Exactly solvable pieces for the spin-3/2 Heisenberg model on a bond-depleted dice lattice, J = (1/3, 1, 1)

Spins 3/2 sit on an infinite dice lattice with 1/6 of its bonds removed. Its 2D cell has nine sites (A1, A2, B1 to B3, C, D1 to D3), and C(−1,1) is C shifted by (−1,1) cells. Each cell's 15 bonds form three symmetry classes:
class 1, J₁ = 1/3: B1–C(−1,1), B2–C, B3–C (making three-arm stars)
class 2, J₂ = 1: A1–B1, A1–B2, A1–B3(0,1), A2–B1, A2–B2(−1,0), A2–B3 (making a connected net)
class 3, J₃ = 1: A1–D1, A1–D2, A1–D3(0,1), A2–D1(−1,0), A2–D2, A2–D3 (making a connected net)
H = Σ J Sᵢ·Sⱼ counts each bond once, with ħ = 1. Bound the ground-state energy per site, e.

Decimal bounds are rounded outwards (lower ones down, upper ones up). Gaps and percentages come from the printed numbers.

Let cₖ be the mean of ⟨S·S⟩ over class k. The classes have 1/3, 2/3 and 2/3 bonds per site, so e = (1/9)c₁ + (2/3)c₂ + (2/3)c₃. An operator inequality on a small piece, averaged over its symmetry copies, constrains c₁, c₂ and c₃ in any state. Minimizing e under such constraints gives a lower bound. A piece's sites are numbered as listed, and a sum of spins shares its letter with its quantum number.

Single bonds allow −15/4 ≤ c₁, c₂, c₃ ≤ 9/4, so e ≥ −65/12, with the optimum c = (−15/4, −15/4, −15/4).

Stars.
(a) On the three-arm star {C, B2, B3, B1(1,−1)}, K = S₂+S₃+S₄ and T = S₁+K give S₁·K = (1/2)T(T+1) − (1/2)K(K+1) − 15/8, with minimum −33/4 at (K, T) = (9/2, 3) (next −27/4 at (7/2, 2), then −21/4 at (5/2, 1)). Its three bonds of class 1 give 3c₁ ≥ −33/4, which the last optimum's −45/4 violates.
(b) On the six-arm star {A1, B1, B2, D1, D2, B3(0,1), D3(0,1)}, K = S₂+…+S₇ and T = S₁+K give S₁·K = (1/2)T(T+1) − (1/2)K(K+1) − 15/8, with minimum −15 at (K, T) = (9, 15/2) (next −27/2 at (8, 13/2), then −12 at (7, 11/2)). Its bonds 1–2, 1–3, 1–6 (class 2) and 1–4, 1–5, 1–7 (class 3) give 3c₂ + 3c₃ ≥ −15, which the last optimum's −45/2 violates.
By (a) and (b), e = (1/27)(3c₁) + (2/9)(3c₂ + 3c₃) ≥ −11/36 − 10/3 = −131/36, now at c = (−11/4, −9/4, −11/4).

Complete multipartite pieces.
(c) On the square {A1, A2, B1, D2} (opposite corners first), K = S₁+S₂, L = S₃+S₄ and T = K+L give K·L = (1/2)T(T+1) − (1/2)L(L+1) − (1/2)K(K+1), with minimum −12 at (K, L, T) = (3, 3, 0) (next −11 at (3, 3, 1)). Its bonds 1–3, 2–3 (class 2) and 1–4, 2–4 (class 3) give 2c₂ + 2c₃ ≥ −12, which the last optimum's −10 satisfies.
They gain nothing, as c = (−11/4, −9/4, −11/4) still satisfies the one inequality kept for these pieces.

Trial states give upper bounds.
Put B1, B2, B3, D1, D2 and D3 down and A1, A2 and C up in every cell. Then 3 of 3, 6 of 6 and 6 of 6 bonds are antiparallel, so c = (−9/4, −9/4, −9/4) and e ≤ −13/4 = −3.25.
On each antiparallel bond, with i up and j down, now apply exp(−2iθ SˣᵢSʸⱼ), and write s = sin θ, u = cos θ. These gates commute, and a partner of spin S shortens a site's mean spin by u^(2S). Summing 2S over a site's partners gives m = 18 (A1, A2), 9 (B1, B2, B3, C) and 6 (D1, D2, D3). With g = uᵐ⁻¹, a gated bond's ⟨S·S⟩ is multiplied by gᵢgⱼ + s(gᵢ + gⱼ):
  c₁ = −(9/4)u¹⁶ − (9/2)su⁸
  c₂ = −(9/4)u²⁵ − (9/4)su⁸ − (9/4)su¹⁷
  c₃ = −(9/4)u²² − (9/4)su⁵ − (9/4)su¹⁷
At s = 0.08, c ≈ (−2.4882, −2.4224, −2.4441) and e ≤ −3.5208.

Each row keeps the pieces above it, except in the last column. Gaps run from the exact fractions above to the −3.5208 of the gated state, relative to its magnitude.
pieces added | inequalities kept for these pieces (the strongest for each left side) | e ≥ | gap | e ≥ from these and single bonds
single bonds | 6 | −5.4167 | 54% | −5.4167
stars | 10 | −3.6389 | 3.4% | −3.6389
complete multipartite pieces | 1 | −3.6389 | 3.4% | −4.4167
The last column also rests on:
  for complete multipartite pieces, e = (1/9)c₁ + (1/3)(2c₂ + 2c₃) ≥ −5/12 − 4 = −53/12
Of the inequalities kept in all rows together, eight aren't printed above, as no bound in the table needs them.

So −3.6389 ≤ e ≤ −3.5208. The gated state leaves slack 0.7854 in (a) and 0.4005 in (b). Multiplied by 1/27 and 2/9, that is 25% and 75% of the gap of 0.1181. With e ≤ −3.5208, the inequalities above force −2.750 ≤ c₁ ≤ −1.687; c₂ ≤ −1.072; c₃ ≤ −1.072.